Order of two Bloch levels at Γ in a tetragonal lattice with space group P4̄2₁c

A particle in the infinite continuum has H = −∇² + V, with

V = 0.3 C₁ − 0.6 C₂ + 0.2 C₃
C₁ = cos x sin 2z − cos y sin 2z
C₂ = sin x sin y sin 2z
C₃ = cos 2x sin z − cos 2y sin z

The coordinates are the phases bᵢ·r of the cell's reciprocal basis, so ∇² = ∂x² + ∂y² + 0.25∂z², with energies in units of ħ²b₁²/2m. Reciprocal vectors G = (h, j, l) have integer entries, and |G|² = h² + j² + 0.25l².

At Bloch vector k = (0, 0, 0), sector A is odd under (x, y, z) → (−y + π, −x + π, z + π) and (−x + π, y + π, −z + π). Sector B is even under (−x + π, y + π, −z + π), and odd under (−y + π, −x + π, z + π). Bound their lowest levels, E_A and E_B, and Δ = E_B − E_A.

Bounds are rounded outwards (lower ones down, upper ones up), and each term in a sum's upper bound is rounded up. Percentages and bounds on Δ come from the printed numbers.

Term by term V ≥ −(0.3×2 + 0.6×1 + 0.2×2) = −1.6, and subdividing the cell proves V ≥ v = −0.834.

Sector A has symmetrized waves of kinetic energy 0.25, 1, 1.25, …, of which six are needed.

function | kinetic energy t | mean square
f₁ = cos z | 0.25 | 1/2
f₂ = cos x sin z − cos y sin z | 1.25 | 1/2
f₃ = sin x sin y sin z | 2.25 | 1/8
f₄ = cos x sin 3z − cos y sin 3z | 3.25 | 1/2
f₅ = sin x sin y sin 3z | 4.25 | 1/8
f₆ = cos 2x sin 2z − cos 2y sin 2z | 5 | 1/2

C₁f₁ = (1/2) f₂ + (1/2) f₄
C₂f₁ = (1/2) f₃ + (1/2) f₅
C₃f₁ = (1/2) f₆
Vf₁ = 0.15 f₂ − 0.3 f₃ + 0.15 f₄ − 0.3 f₅ + 0.1 f₆

So f₁ has energy θ = 0.25, and squared couplings (after normalization) w₂ = 0.15² = 0.0225, w₃ = 0.3²/4 = 0.0225, w₄ = 0.15² = 0.0225, w₅ = 0.3²/4 = 0.0225 and w₆ = 0.1² = 0.01. W = V − v is nonnegative with mean 0.834 in f₁, so Cauchy–Schwarz gives W ≥ |Wf₁⟩⟨Wf₁|/⟨f₁, Wf₁⟩ (Aronszajn). This rank-one term lifts the lowest level of −∇² + v from −0.584 to at least E, for any E between that and the next level, 0.166, at which Σ w/(t + v − E) ≤ 0.834²/(E + 0.584) − 0.834. At E = 0.14 the left side is 0.0225/0.276 + 0.0225/1.276 + 0.0225/2.276 + 0.0225/3.276 + 0.01/4.026 ≤ 0.082 + 0.018 + 0.010 + 0.007 + 0.003 = 0.120 and the right is at least 0.126, so E_A ≥ 0.14. V averages 0 in f₂, so f₁ + u f₂ has energy (0.25 + 0.3 u + 1.25 u²)/(1 + u²), and u = −0.15 gives E_A ≤ 0.23.

Sector B starts at t = 0.25, 1.25, 2, …, of which seven are needed.

function | t | mean square
g₁ = sin z | 0.25 | 1/2
g₂ = cos x cos z − cos y cos z | 1.25 | 1/2
g₃ = sin x sin y cos z | 2.25 | 1/8
g₄ = cos x cos 3z − cos y cos 3z | 3.25 | 1/2
g₅ = cos 2x − cos 2y | 4 | 1
g₆ = sin x sin y cos 3z | 4.25 | 1/8
g₇ = cos 2x cos 2z − cos 2y cos 2z | 5 | 1/2

C₁g₁ = (1/2) g₂ − (1/2) g₄
C₂g₁ = (1/2) g₃ − (1/2) g₆
C₃g₁ = (1/2) g₅ − (1/2) g₇
Vg₁ = 0.15 g₂ − 0.3 g₃ − 0.15 g₄ + 0.1 g₅ + 0.3 g₆ − 0.1 g₇

Here θ = 0.25, and w₂ = 0.15² = 0.0225, w₃ = 0.3²/4 = 0.0225, w₄ = 0.15² = 0.0225, w₅ = 0.1²×2 = 0.02, w₆ = 0.3²/4 = 0.0225 and w₇ = 0.1² = 0.01. Now W has mean 0.834, and E = 0.13 lies between −0.584 and 0.416. The sum is 0.0225/0.286 + 0.0225/1.286 + 0.0225/2.286 + 0.02/3.036 + 0.0225/3.286 + 0.01/4.036 ≤ 0.079 + 0.018 + 0.010 + 0.007 + 0.007 + 0.003 = 0.124, against 0.834²/0.714 − 0.834 ≥ 0.14, so E_B ≥ 0.13. V averages 0 in g₂, so g₁ + u g₂ has energy (0.25 + 0.3 u + 1.25 u²)/(1 + u²), and u = −0.15 gives E_B ≤ 0.23.

So far −0.1 ≤ Δ ≤ 0.09, which leaves the order open. Now let P project on a sector's n functions of least kinetic energy, listed above or not. Ritz's upper bound ignores the rest. Schur's lower bound keeps the couplings to them, but lowers V to −0.834 among them. Aronszajn's lowers W = V + 0.834 ≥ 0 to WP(PWP)⁻¹PW, and also bounds the second level, which Temple's inequality needs.

sector | n | Ritz (upper) | Schur | Aronszajn | Temple | (upper − best lower)/splitting | time
A | 1 | 0.25 | 0.13 | 0.14 | no bound | 2273% | 5 ms
A | 3 | 0.228 | 0.189 | 0.191 | 0.120 | 765% | 5 ms
A | 7 | 0.217 | 0.196 | 0.196 | 0.140 | 434% | 6 ms
A | 16 | 0.20091 | 0.20070 | 0.20070 | 0.19909 | 4.3% | 7 ms
A | 40 | 0.200738 | 0.200723 | 0.200724 | 0.200541 | 0.29% | 11 ms
A | 88 | 0.20072491 | 0.20072489 | 0.20072489 | 0.20072456 | 0.00041% | 26 ms
B | 1 | 0.25 | 0.12 | 0.14 | −0.22 | 2273% | 5 ms
B | 3 | 0.228 | 0.183 | 0.185 | 0.118 | 889% | 5 ms
B | 7 | 0.209 | 0.192 | 0.193 | 0.155 | 331% | 5 ms
B | 16 | 0.19613 | 0.19585 | 0.19586 | 0.19438 | 5.6% | 6 ms
B | 39 | 0.195916 | 0.195884 | 0.195884 | 0.195591 | 0.66% | 10 ms
B | 86 | 0.19588640 | 0.19588636 | 0.19588636 | 0.19588579 | 0.00083% | 23 ms

Hence −0.00483855 ≤ Δ ≤ −0.00483849, and B is lower. Among all the levels at this k (uncertified), E_A is band 3 and E_B is band 2.

First-order perturbation theory gives Δ = 0, missing the splitting. Second order gives 0.25 − 0.0225/1 − 0.0225/2 − 0.0225/3 − 0.0225/4 − 0.01/4.75 ≈ 0.20102 for A, which is provably too high, by about 6.1% of |Δ|. For B it gives 0.25 − 0.0225/1 − 0.0225/2 − 0.0225/3 − 0.02/3.75 − 0.0225/4 − 0.01/4.75 ≈ 0.19569, which is provably too low, by about 4.1% of |Δ|.

Against E_A ≈ 0.20072, at n = 7 the Ritz value, 0.21622, is 0.01550 too high and the Schur bound, 0.19621, is 0.00451 too low. The omitted part of the state has mean kinetic energy 3.8 and mean potential −0.06 (uncertified), where the bound assumes −0.834. Giving every omitted function the least of their kinetic energies, 3.25, makes the Schur bound 0.19060, which multiplies its error by 2.2. Using the floor −1.6 instead makes the Schur bound 0.18812, which multiplies its error by 2.8.